Error bounds on the occupation of 14a in sulfamide

Sulfamide, H₄N₂O₂S, has the SMILES NS(N)(=O)=O, whose order numbers its heavy atoms. The conformer taken has these (x, y, z) in Å and their images under (x, y) → (−x, −y): N1 (−1.12, −0.55, 0.53), S2 (0, 0, −0.55), O4 (0.67, −1.06, −1.27), H on N1 (−2.03, −0.62, 0.07), H on N1 (−0.85, −1.44, 0.95). Ĥ is the Coulomb Hamiltonian of 32 electrons (18 more are frozen) in 17 orbitals: 6a² 5b² 7a² 6b² 8a² 7b² 9a² 8b² 10a² 9b² 11a² 10b² 12a² 11b² 13a² 12b² of Hartree–Fock (RHF) in cc-pVDZ, and the lowest of the 8 virtual combinations closest to the STO-3G space. Its rounded integrals define a finite-basis problem, not the continuum one. Energies are in mEh, with totals counted from E(RHF) = −658.402 Eh. The Fock levels are 6a −1485 (40% on S2), 5b −1350, 7a −1244, 6b −1208, 8a −876 (23% on S2), 7b −750, 9a −729 (26% on H), 8b −696, 10a −686, 9b −629, 11a −541, 10b −529, 12a −505, 11b −474, 13a −470, 12b −440 and 14a 383 (37% on S2). Percentages are uncertified weights of orbitals on atoms (all H together) and, below, of vectors in excitations i → a of the RHF determinant (only the largest are listed).

ψ is the lowest of 81 ¹A states (in C₂), and A is the occupation of 14a, the number of electrons in that orbital. Operators are projected on these states. Enclose ⟨A⟩ in ψ from the means E, a and standard deviations σ, Δ of Ĥ, A in trial states φ: the normalized Møller–Plesset wavefunctions through a given order. A sharp floor under the second level may be used. Bounds are rounded outwards. Widths are taken from the printed bounds; other table entries, intermediate steps and diagnostics use unrounded values.

As an exception, ratios quoted in the text come from the printed numbers. Bounds on sin θ are rounded up, and the worst-case cos θ down.

The one-electron matrix of A has the rounded eigenvalues 0 (×16), 1. Filling the unrounded ones from either end with 16 pairs gives A₋ = 0 ≤ A ≤ A₊ = 2. The determinant is an eigenstate of A, with Δ = 0, and its σ² = 132² is 9.6% 8a² → 14a², 9.6% 7a² → 14a² and 9.4% 6b² → 14a². The second ¹A level (86% 13a → 14a), rounded down, is β = 532. A verified Cholesky factorization of Ĥ − β plus a rank-one term proves that only ψ lies below it (this step needs the whole matrix, and is not timed below).

Write ψ = φ cos θ + χ sin θ, with χ ⊥ φ. Any admixture of levels above β adds to the spread of φ's energy, so (Temple, Eckart) tan θ ≤ σ/(β − E), which for order 1 is 24.23/(532 + 8.1): at worst, sin θ = 0.0449 and cos θ = 0.9989. If B ⪰ 0 has mean b in φ, Cauchy–Schwarz gives ⟨B⟩ ≥ ⟨ψ|B|φ⟩²/b ≥ (b cos θ − Δ sin θ)²/b for a positive bracket (Weinhold). Here a = 0.006 and Δ = 0.1090. For B = A the bracket is 0.006×0.9989 − 0.1090×0.0449 = 0.001, which adds next to nothing to A₋. For B = 2 − A the bracket is 1.994×0.9989 − 0.1090×0.0449 = 1.987, so ⟨A⟩ ≤ 2 − 1.987²/1.994 ≈ 0.020.

The same steps for each trial state, with the milliseconds taken to find it, give:
φ | dimension | ms | E | σ | a | Δ | sin θ ≤ | lower | upper
RHF | 1 | <0.1 | 0.0 | 132 | 0.000 | 0 | 0.241 | A₋ | 0.12
order 1 | 81 | <0.1 | −8.1 | 24.2 | 0.006 | 0.109 | 0.0449 | A₋ | 0.020
order 2 | 81 | 0.1 | −8.4 | 5.81 | 0.0081 | 0.127 | 0.0108 | 0.0056 | 0.0111
order 3 | 81 | 0.1 | −8.4 | 1.70 | 0.0087 | 0.131 | 0.00315 | 0.0078 | 0.0096
order 4 | 81 | 0.2 | −8.4 | 0.560 | 0.00884 | 0.133 | 0.00104 | 0.00856 | 0.00912
order 6 | 81 | 0.2 | −8.4 | 0.0722 | 0.008901 | 0.133 | 0.000134 | 0.008865 | 0.008937

The width at order 6 is 0.81% of 0.00891, the distance from RHF's 0 to the uncertified true 0.00891.

Diagonalization (uncertified) gives E₀ = −8.44 and ⟨A⟩ = 0.0089077, and locates the slack. For some of the trial states, the table compares the bound on sin θ that an exact E₀ would allow with the true value, and then shows what the error χ is made of and how much it changes ⟨A⟩:
φ | E − E₀ | Eckart's √((E − E₀)/(β − E₀)) | true sin θ | χ | cosine of χ and (A − a)φ | linear term, sin 2θ ⟨χ, Aφ⟩ | ⟨A⟩ − a
order 1 | 0.34 | 0.026 | 0.015 | 90% doubles | 0.77 | 0.0025 | 0.0029
order 2 | 0.024 | 0.0067 | 0.0044 | 79% doubles | 0.69 | 0.00077 | 0.00080
order 3 | 0.0023 | 0.0021 | 0.0014 | 71% doubles | 0.57 | 0.00022 | 0.00022
order 4 | 0.00027 | 0.00071 | 0.00051 | 66% doubles | 0.48 | 6.5×10⁻⁵ | 6.5×10⁻⁵

At order 2, the bound on sin θ is 2.5 times the truth: it allows for an error only 540 above E₀, while the root-mean-square excitation is 1330.

With order 6's sin θ ≤ 0.000134, other observables are bounded too:
observable | range | RHF | a | Δ | lower | upper
kinetic energy, ½Σp² over the 32 active electrons (in Eh) | [66.49, 73.38] | 67.3934 | 67.41642 | 1.49 | 67.41602 | 67.41682
dipole moment μ_z, Σqz over all charges q, about the centre of nuclear charge (in D) | [−11.8, 12.8] | 3.3845 | 3.3925 | 2.83 | 3.3917 | 3.3933